Is there a gap in a qubit chain with the move 1011 ↔ 1101?

Each site of an infinite chain has the states |0⟩, |1⟩, and H = Σhᵢ, where hᵢ acts on 4 consecutive sites as P₁, the projector on
P₁: 2|1011⟩ − 3|1101⟩
Bound Δ, the infimum of the positive spectrum over all finite defects and domain walls between zero-energy states.

All bounds are rounded outwards (lower ones down, upper ones up). The percentage width comes from the printed bounds, as does the percentage after “at least”, which is rounded down.

The moves conserve the count N(1). Up to period 3, the repeating patterns on which no term acts are 0, 1, 01 and 001.

Upper bounds. H maps a finite defect in such patterns only to other shapes and positions of it, and any positive level among these is at least Δ (z is the Bloch phase per step, tried at ±1). A search of hundreds of defects for low levels gave these examples:
- …000 1011 000… and …000 1101 000… form a closed class, which stays in place. On it 13H = [[4,−6], [−6,9]]. Here there is 1 zero mode, and the next level is 1.
- …000 10111 000…, …000 11011 000… and …000 11101 000… form a closed class, which stays in place. On it 13H = [[4,−6,0], [−6,13,−6], [0,−6,9]]. Here there is 1 zero mode, and the next level is 7/13.
- …111 0 111… only hops, in steps of 1. On it 13H = 13 − 6z − 6z⁻¹. At z = 1 this is 1/13.

On 5 sites, h₁+h₂ splits the strings on which it acts into connected classes:
01011 01101 (and 1 more with this spectrum): [[4,−6], [−6,9]]/13, eigenvalues 0, 1
10111 11011 11101: [[4,−6,0], [−6,13,−6], [0,−6,9]]/13, eigenvalues 0, 7/13, 19/13

On 7 sites, h₁+h₂+h₃+h₄ has these classes:
0001011 0001101 (and 5 more with this spectrum): [[4,−6], [−6,9]]/13, eigenvalues 0, 1
0010111 0011011 0011101 (and 4 more with this spectrum): [[4,−6,0], [−6,13,−6], [0,−6,9]]/13, eigenvalues 0, 7/13, 19/13
0101111 0110111 0111011 0111101 (and 1 more with this spectrum): [[4,−6,0,0], [−6,13,−6,0], [0,−6,13,−6], [0,0,−6,9]]/13, characteristic polynomial x(x − 1)(169x² − 338x + 97), eigenvalues 0, (13 − 6√2)/13, 1, (13 + 6√2)/13
1010111 1011011 1011101 1101011 1101101 1110101: [[4,−6,0,0,0,0], [−6,17,−6,−6,0,0], [0,−6,13,0,−6,0], [0,−6,0,13,−6,0], [0,0,−6,−6,22,−6], [0,0,0,0,−6,9]]/13, characteristic polynomial x(x − 1)(169x² − 338x + 97)(169x² − 507x + 266), eigenvalues 0, (13 − 6√2)/13, (39 − √457)/26, 1, (13 + 6√2)/13, …
1011111 1101111 1110111 1111011 1111101: [[4,−6,0,0,0], [−6,13,−6,0,0], [0,−6,13,−6,0], [0,0,−6,13,−6], [0,0,0,−6,9]]/13, characteristic polynomial x(169x² − 260x + 55)(169x² − 416x + 211), eigenvalues 0, (10 − 3√5)/13, (16 − 3√5)/13, (10 + 3√5)/13, (16 + 3√5)/13

A short certificate, checked exactly, is M = 0.186{h₁,h₂} + 0.363{h₂,h₃} + 0.36{h₃,h₄} + 0.091{h₄,h₅} + 0.226{h₁,h₃} + 0.52{h₂,h₄} + 0.254{h₃,h₅} + 0.6{h₁,h₄} + 0.4{h₂,h₅} + {h₁,h₅} + 0.096h₁ + 0.254h₂ + 0.294h₃ + 0.227h₄ + 0.077h₅ ≥ 0, with h² = h. The anticommutators have total weight 1 at each distance up to 4, as in H², and farther terms commute and have products ≥ 0. So the translates of M add up to at most H² − 0.052H, and Δ ≥ 0.052.

Lower bounds. Let εₘ be the least nonzero level of m consecutive terms with open ends. Terms more than 3 apart commute, so their products are ≥ 0, and ‖h‖ ≤ 1. Squaring the block and adding its translates, as Knabe did, then gives Δ ≥ (mεₘ − 3²)/(m − 3), which no length below makes positive. More flexibly, a semidefinite program makes Σᵢⱼhᵢhⱼ/(m − |i − j|) − γΣhᵢ/m + Y⊗1 − 1⊗Y ≥ 0 on the block, where Y acts on the excited states of m − 1 terms, within each class of strings that they connect. Over all translates Y cancels and only distant products are missing, so H² ≥ γH and Δ ≥ γ.
m | largest matrix | εₘ ≥ | in the class of | unknowns in Y | γ | seconds
4 | 6 | 0.2532 | 1011111 | 18 | 0.0769230 | 0.09
5 | 10 | 0.2005 | 10111111 | – | not run | 0.02
6 | 15 | 0.1683 | 101111111 | – | not run | 0.04
7 | 21 | 0.1471 | 1011111111 | – | not run | 0.06
8 | 35 | 0.1325 | 10111111111 | – | not run | 0.1
9 | 56 | 0.1221 | 101111111111 | – | not run | 0.2

What mattered at m = 4. Each version of that inequality is limited by a worst block state (uncertified), whose products at distance 0, 1, … add up to about the best γ, in units of its energy. With Y = 0 it has 29, 15, 35, 21% of its energy on successive terms, whereas Y forces equal shares.
version | products by distance | γ
Y = 0 | 1.000, −0.420, −0.672, ≈0 | none
full | 1.0000, −0.4218, −0.5012, ≈0 | 0.0769230

So 0.0769230 ≤ Δ ≤ 1/13, a width of under 0.001% of the upper bound. The level ε₉ exceeds Δ by at least 58%.